Zero-point isotope shift between ³⁹K³²S and ⁴¹K³²S

The ²Π state of ³⁹K³²S, not rotating and with electron spin ignored, is modelled in cm⁻¹ on the whole line by

H = −1.16149 d²/dx² + V, V = 13940y² + 300y³ + 1100y⁴ − 300y⁵, y = 1 − e⁻ˣ < 1.

Here x = 1.1(r − 2.858) for a bond length r in Å, and the reduced mass 17.5617 u gives the kinetic coefficient K = 1.16149. V was fitted to CCSD(T)/def2-TZVPP energies from 2.54 to 3.34 Å (rms error 2 cm⁻¹ about its unrounded minimum) and made to keep a single well outside that range; the rounded numbers define H.

For ⁴¹K³²S (reduced mass 17.9565 u) V is the same and K = 1.13595. With E(K) the lowest eigenvalue, bound Δ = E(1.16149) − E(1.13595), and the rms spread of r in ³⁹K³²S. All claims are about this model, not about experiment.

Bounds, including derived ones and any figure marked "at least", are rounded outwards (lower ones down, upper ones up). Percentages of Δ come from the printed bounds, and ⟨V⟩ is the printed upper bound less the kinetic energy.

Sturm's theorem gives V ≥ 13932(y + 6×10⁻⁵)² − 0.035, a Morse curve, so at each K used below

E(K) ≥ 1.00006√(13932K) − K/4 − 0.035.

This is 126.890 for ³⁹K³²S and 125.490 for ⁴¹K³²S. The state exp(−px − be⁻ˣ) has kinetic energy Kp/2. For ³⁹K³²S, p = 109.21 and b = 109.7 give 63.423161 and ⟨V⟩ ≈ 63.605604, so E ≤ 127.028765, with energy variance 0.05978. For ⁴¹K³²S, p = 110.41 and b = 110.9 give 62.710120 and ⟨V⟩ ≈ 62.916620, so E ≤ 125.626740, with energy variance 0.05396. From V ≥ 13900y², the next levels are at least 378.5 and 374.4. Temple's inequality subtracts 0.05978/251.47 and 0.05396/248.77, leaving the lower bounds 127.028526 and 125.626522.

Subtracting gives 1.26 ≤ Δ ≤ 1.54 with the Morse bound. But H is linear in K, so E(K) is concave, and the slope Δ/0.02554 lies between those of chords reaching a distance h further out on either side, to fictitious masses. Errors in E are then multiplied by 0.02554/h, while curvature costs more as h grows. With h = 0.2, the Morse formula gives E(1.36149) ≥ 137.358 and E(0.93595) ≥ 113.929, so

(137.358 − 127.028765)/0.2 ≤ Δ/0.02554 ≤ (125.62674 − 113.929)/0.2, or 1.31 ≤ Δ ≤ 1.50.

The table repeats this with three grades of bound on E, each also calculated at the fictitious masses. The last multiplies the trial state by a sextic in y (5 ms per mass), which gives [127.0286679, 127.0286680] and [125.6266496, 125.6266497] for the two real ones.

Δ from | Morse | Temple | Temple, 7 functions
subtraction | [1.26, 1.54] | [1.40178, 1.40225] | [1.4020182, 1.4020184]
h = 0.6 | [1.24, 1.68] | [1.24, 1.68] | [1.24, 1.68]
h = 0.2 | [1.31, 1.50] | [1.33, 1.48] | [1.33, 1.48]
h = 0.05 | [1.30, 1.50] | [1.379, 1.426] | [1.379, 1.426]
h = 0.01 | [1.03, 1.77] | [1.390, 1.414] | [1.391, 1.414]
h = 0.002 | [−0.4, 3.2] | [1.390, 1.414] | [1.393, 1.411]

With the Morse bound, chords at h = 0.2 narrow the width from 20% of Δ to 14%. With Temple's, subtraction (0.034% of Δ) beats the best chords (1.7%, at h = 0.01). With 7 functions, subtraction (1.4×10⁻⁵% of Δ) beats the best chords (1.3%, at h = 0.002). The table's best ends give 1.4020182 ≤ Δ ≤ 1.4020184 cm⁻¹. The harmonic rule √13940·(√1.16149 − √1.13595) = 1.40677 is too high by at least 0.0047; less the Morse term 0.02554/4 it is 1.40039, too low by at least 0.0016.

The slope dE/dK is ⟨−d²/dx²⟩. Chords to K = 1.16149 ± 0.001, with 11 functions, put it between 54.578 and 54.603, so Heisenberg's inequality gives Var x ≥ 1/(4·54.603). In the other direction, the sum rule Σₙ(Eₙ − E₀)|x₀ₙ|² = 1.16149 gives Var x ≤ 1.16149/(E₁ − E₀). From V ≥ 14000(y + 0.0004)² − 2, E₂ ≥ 628, and Lehmann's method with 10 functions proves E₁ − E₀ ≥ 252.51. Dividing by the scale 1.1 Å⁻¹, the rms spread of r in ³⁹K³²S lies in [6.151, 6.166] pm. A grid solution has 6.159 pm, with 0.44% of the sum rule beyond n = 1 (both uncertified). The harmonic value 6.14159 pm is too low by at least 0.0094 pm.

Gaps and ratios use the printed bounds unless stated. Intermediate decimals and uncertified values are each rounded from full precision, but the Morse term is subtracted from the harmonic rule as printed.